Local energies for the spin-1/2 XXZ model on a square with a triangular roof

The bonds ⟨ij⟩ are 1–2, 1–4, 1–5, 2–3, 2–5, 3–4. H = Σ J [Δ SᵢᶻSⱼᶻ − SᵢˣSⱼˣ − SᵢʸSⱼʸ], in the sector whose total Sᶻ is N below its maximum. Enclose the lowest eigenvalue E₀ for
  (a) N = 2; J = 8 on 1–2, 1–4, 2–3 and 4 elsewhere; Δ = 0
  (b) N = 2; J = 4 on 1–2 and 8 elsewhere; Δ = 2
  (c) N = 2; J = 4; Δ = −1/2

Bounds are rounded outwards (lower ones down, upper ones up). Percentages come from the rounded numbers as printed.

(a) No off-diagonal element is positive, so by Perron–Frobenius some ground state is nonnegative and has every symmetry. Up to the site permutation (1 2)(3 4), the amplitudes (with their weights) are ψ₁ on ↓↓↑↑↑ (1), ψ₂ on ↓↑↓↑↑ (2), ψ₃ on ↓↑↑↓↑ (2), ψ₄ on ↓↑↑↑↓ (2), ψ₅ on ↑↑↓↓↑ (1), ψ₆ on ↑↑↓↑↓ (2). The weight w counts the configurations that share an amplitude. H is symmetric for the squared norm Σ wψ², and ⟨H⟩ = Σ wψ(Hψ)/Σ wψ². On the amplitudes, H acts as
  (Hψ)₁ = −8ψ₂ − 4ψ₄
  (Hψ)₂ = −4ψ₁ − 6ψ₃ − 4ψ₅ − 2ψ₆
  (Hψ)₃ = −6ψ₂ − 2ψ₆
  (Hψ)₄ = −2ψ₁ − 4ψ₄ − 4ψ₆
  (Hψ)₅ = −8ψ₂
  (Hψ)₆ = −2ψ₂ − 2ψ₃ − 4ψ₄ − 2ψ₆
The row sums are −12, −16, −8, −10, −8, −10, so E₀ ≥ −16 (Gershgorin).

For any positive ψ, the lowest level is a weighted average of the entry-by-entry ratios Hψ/ψ, as the overlap of ψ with that nonnegative ground state shows. So the least ratio is a lower bound (Barta), while ⟨H⟩ is an upper bound. ψ = (3, 3, 2, 2, 2, 2) gives Hψ = (−32, −36, −22, −22, −24, −22), with ratios of about −10.67, −12, −11, −11, −12, −11. The least gives E₀ ≥ −12, and ⟨H⟩ = (−96 − 216 − 88 − 88 − 48 − 88)/(9 + 18 + 8 + 8 + 4 + 8) = −624/55 ≤ −11.3454.

ψ = (18, 20, 13, 12, 14, 12) gives Hψ = (−208, −230, −144, −132, −160, −138), with ratios of about −11.56, −11.5, −11.08, −11, −11.43, −11.5. The least gives E₀ ≥ −104/9 ≥ −11.5556, and ⟨H⟩ = (−3744 − 9200 − 3744 − 3168 − 2240 − 3312)/(324 + 800 + 338 + 288 + 196 + 288) ≤ −11.3733.

ψ = (76, 84, 53, 48, 59, 50) gives Hψ = (−864, −958, −604, −544, −672, −566), with ratios of about −11.37, −11.40, −11.40, −11.33, −11.39, −11.32. The least gives E₀ ≥ −479/42 ≥ −11.4048, and ⟨H⟩ = (−65664 − 160944 − 64024 − 52224 − 39648 − 56600)/(5776 + 14112 + 5618 + 4608 + 3481 + 5000) ≤ −11.3772.

Hence −11.4048 ≤ E₀ ≤ −11.3772, a gap of 0.24% of the trial energy's depth below the best unsymmetrized configuration (at 0). Numerically (uncertified) E₀ ≈ −11.3774, so the lower bound has over 99% of the slack.

(b) Now
  (Hψ)₁ = −10ψ₁ − 8ψ₂ − 8ψ₄
  (Hψ)₂ = −4ψ₁ − 14ψ₂ − 6ψ₃ − 4ψ₅ − 4ψ₆
  (Hψ)₃ = −6ψ₂ + 2ψ₃ − 4ψ₆
  (Hψ)₄ = −4ψ₁ − 4ψ₆
  (Hψ)₅ = −8ψ₂ + 6ψ₅
  (Hψ)₆ = −4ψ₂ − 4ψ₃ − 4ψ₄ − 14ψ₆
The row sums are −26, −32, −8, −8, −2, −26, so E₀ ≥ −32.

ψ = (3, 3, 1, 1, 1, 2) gives Hψ = (−62, −72, −24, −20, −18, −48), with ratios of about −20.67, −24, −24, −20, −18, −24. The least gives E₀ ≥ −24, and ⟨H⟩ = (−186 − 432 − 48 − 40 − 18 − 192)/(9 + 18 + 2 + 2 + 1 + 8) = −229/10 = −22.9.

ψ = (11, 14, 5, 4, 4, 10) gives Hψ = (−254, −326, −114, −84, −88, −232), with ratios of about −23.09, −23.29, −22.8, −21, −22, −23.2. The least gives E₀ ≥ −163/7 ≥ −23.2858, and ⟨H⟩ = (−2794 − 9128 − 1140 − 672 − 352 − 4640)/(121 + 392 + 50 + 32 + 16 + 200) ≤ −23.0900.

ψ = (50, 65, 23, 17, 18, 46) gives Hψ = (−1156, −1504, −528, −384, −412, −1064), with ratios of about −23.12, −23.14, −22.96, −22.59, −22.89, −23.13. The least gives E₀ ≥ −1504/65 ≥ −23.1385, and ⟨H⟩ = (−57800 − 195520 − 24288 − 13056 − 7416 − 97888)/(2500 + 8450 + 1058 + 578 + 324 + 4232) ≤ −23.0992.

Hence −23.1385 ≤ E₀ ≤ −23.0992, a gap of 0.43% of the trial energy's depth below the best unsymmetrized configuration (at −14). Numerically E₀ ≈ −23.0998, so the lower bound has 98% of the slack.

(c) Now
  (Hψ)₁ = ψ₁ − 4ψ₂ − 4ψ₄
  (Hψ)₂ = −2ψ₁ + 2ψ₂ − 4ψ₃ − 2ψ₅ − 2ψ₆
  (Hψ)₃ = −4ψ₂ − 2ψ₆
  (Hψ)₄ = −2ψ₁ − 2ψ₄ − 2ψ₆
  (Hψ)₅ = −4ψ₂ − ψ₅
  (Hψ)₆ = −2ψ₂ − 2ψ₃ − 2ψ₄ − ψ₆
The row sums are −7, −8, −6, −6, −5, −7, so E₀ ≥ −8.

ψ = (5, 6, 5, 4, 4, 5) gives Hψ = (−35, −36, −34, −28, −28, −35), with ratios −7, −6, −6.8, −7, −7, −7. The least gives E₀ ≥ −7, and ⟨H⟩ = (−175 − 432 − 340 − 224 − 112 − 350)/(25 + 72 + 50 + 32 + 16 + 50) = −1633/245 ≤ −6.6653.

ψ = (15, 16, 14, 13, 12, 15) gives Hψ = (−101, −108, −94, −86, −76, −101), with ratios of about −6.73, −6.75, −6.71, −6.62, −6.33, −6.73. The least gives E₀ ≥ −27/4 = −6.75, and ⟨H⟩ = (−1515 − 3456 − 2632 − 2236 − 912 − 3030)/(225 + 512 + 392 + 338 + 144 + 450) ≤ −6.6865.

ψ = (61, 65, 57, 52, 46, 61) gives Hψ = (−407, −434, −382, −348, −306, −409), with ratios of about −6.67, −6.68, −6.70, −6.69, −6.65, −6.70. The least gives E₀ ≥ −409/61 ≥ −6.7050, and ⟨H⟩ = (−24827 − 56420 − 43548 − 36192 − 14076 − 49898)/(3721 + 8450 + 6498 + 5408 + 2116 + 7442) ≤ −6.6883.

Hence −6.7050 ≤ E₀ ≤ −6.6883, a gap of 0.29% of the trial energy's depth below the best unsymmetrized configuration (at −1). Numerically E₀ ≈ −6.68835, so the lower bound has over 99% of the slack.